The 2sσ level of ClC²²⁺ at R = 0.2 bohr

An electron in ℝ³ has H = −½Δ − 17/r_A − 6/r_B in atomic units, with A and B fixed 0.2 apart. In ξ = (r_A+r_B)/0.2 and η = (r_B−r_A)/0.2, 2sσ has axial angular momentum m = 0, one node in ξ and no node in η. We enclose the 2sσ eigenvalue E.

Bounds are rounded outwards (lower ones down, upper ones up). Gaps and percentages come from the printed numbers, unless stated otherwise.

At R = 0 the level is the 2s state of charge 23, at −529/8. At large R, 2sσ becomes A's n = 2 parabolic state with n₁ = 1, n₂ = 0, at −289/8.

With E = −50p², 2r_Ar_B(H−E) splits into
X = −∂(ξ²−1)∂ + p²(ξ²−1) − 4.6ξ on ξ > 1 and Y = −∂(1−η²)∂ + p²(1−η²) − 2.2η on |η| < 1.
Let α be X's second eigenvalue, and β Y's lowest. Both grow with p, and they cancel at the p of 2sσ. So any p and λ with α ≥ λ ≥ −β prove E ≥ −50p², and the reverse inequalities prove the reverse.

For a lower bound take p = 1.02 and λ = 0.1, and put ν = 4.6/2p = 115/51 and x = 2.04(ξ−1). Expand in Laguerre functions, f = e^(−x/2) Σ cₖLₖ(x). X is the diagonal 4.08(k+1/2) − ν(ν−1) − 4.6, plus D†D with D = x d/dx + x/2 − 64/51. D†D is a sum of squares that link neighbouring k. Dropping the squares that reach k ≥ 3 can only lower X − 0.1. It leaves a diagonal tail ≥ 6.75 and this form, exact in the proof and rounded here:
−5.490c₀² − 1.410c₁² + 2.670c₂² + (1.255c₀ + c₁)² + (0.2549c₁ + 2c₂)².
Gaussian elimination, here and below on the exact form, gives the pivots −3.91 (c₀), 0.0575 (c₁), 2.15 (c₂). Each negative one counts an eigenvalue under λ, and with one negative pivot, α ≥ 0.1.

On series Σ (2l+1)uₗPₗ(η) of Legendre polynomials, Y + 0.1 has the form Σ [(2l+1)(l²+l−2.1)uₗ² + 2.2(l+1)(uₗ−uₗ₊₁)² + 1.0404(l+1)(l+2)(uₗ−uₗ₊₂)²/(2l+3)]. Dropping the squares that reach l ≥ 4 leaves a tail ≥ 17.9 and this symmetric 4×4 band matrix:
l | diagonal | to l+1 | to l+2 | pivot
0 | 0.7936 | −2.2 | −0.6936 | 0.794
1 | 7.548 | −4.4 | −1.248 | 1.45
2 | 31.19 | −6.6 | – | 3.01
3 | 77.15 | – | – | 27.9
With no negative pivot, β ≥ −0.1 and E ≥ −50(1.02)² ≥ −52.02.

For an upper bound keep every square, but set the coefficients with k ≥ 3 or l ≥ 4 to zero, which can only raise α and β. At p = 1.015, λ = 0.08 and ν = 460/203, X − 0.08 gives
−5.519c₀² − 1.459c₁² + 2.601c₂² + (1.266c₀ + c₁)² + (0.2660c₁ + 2c₂)² + (−0.7340c₂)²,
with pivots −3.92 (c₀), 0.0213 (c₁), −6.17 (c₂), so α < 0.08. Y + 0.08 gives Σ [(2l+1)(l²+l−2.12)uₗ² + 2.2(l+1)(uₗ−uₗ₊₁)² + 1.030225(l+1)(l+2)(uₗ−uₗ₊₂)²/(2l+3)], which is about −1.2 at (u₀, u₁, u₂, u₃) = (14, 5, 1, 0). So β < −0.08 and E < −51.51.

Keeping N Laguerre and L Legendre terms, and tuning p, gives these bounds on E. The spreads are the distances between the two bounds on α, and on β, at the true p.
N | L | α spread | β spread | lower | upper | gap/(−E) | time
0 | 0 | – | – | −89.7 | none | – | 5 ms
3 | 2 | 0.003 | 1 | −61.0 | −50.8 | 20% | 6 ms
3 | 4 | 0.003 | 0.007 | −51.845 | −51.761 | 0.16% | 6 ms
4 | 6 | 0.0003 | 3×10⁻⁶ | −51.7755 | −51.7732 | 0.0044% | 7 ms
5 | 6 | 3×10⁻⁵ | 3×10⁻⁶ | −51.77452 | −51.77420 | 0.00062% | 7 ms
6 | 6 | 6×10⁻⁶ | 3×10⁻⁶ | −51.774388 | −51.774318 | 0.00014% | 7 ms
8 | 8 | 2×10⁻⁷ | 2×10⁻¹⁰ | −51.7743413 | −51.7743392 | 4.1×10⁻⁶% | 6 ms
The first row, with no squares, solves 6p + 2.3/p − 5.29/p² = 6.8. With long cuts but one whole group of squares omitted, the bound is −64.6 without 2.2(1−η) (25% too low), −62.9 without D†D (21% too low) and −57.2 without p²(1−η²) (10% too low).

Uncertified, the eigenfunctions of X and Y for 2sσ have ⟨ξ⟩ = 2.234, ⟨ξ²⟩ = 6.516, ⟨η⟩ = 0.561 and ⟨η²⟩ = 0.475. So ⟨1/r_A⟩ = 10(2.234 + 0.561)/(6.516 − 0.475) = 4.63, ⟨1/r_B⟩ = 10(2.234 − 0.561)/(6.516 − 0.475) = 2.77. Their unrounded values give ⟨−½Δ⟩ = 43.5 and, by the virial theorem, dE/dR = 41.

Changing the number of η nodes from 0, cuts that reach a gap of 0.01% before rounding give:
level | ξ, η nodes | p | N | L | E
2sσ | 1, 0 | 1.0 | 4 | 5 | [−51.777, −51.773]
3pσ | 1, 1 | 0.79 | 4 | 5 | [−31.475, −31.471]
4dσ | 1, 2 | 0.59 | 4 | 6 | [−17.353, −17.351]
5fσ | 1, 3 | 0.46 | 7 | 6 | [−10.697, −10.695]
6gσ | 1, 4 | 0.38 | 9 | 7 | [−7.3767, −7.3765]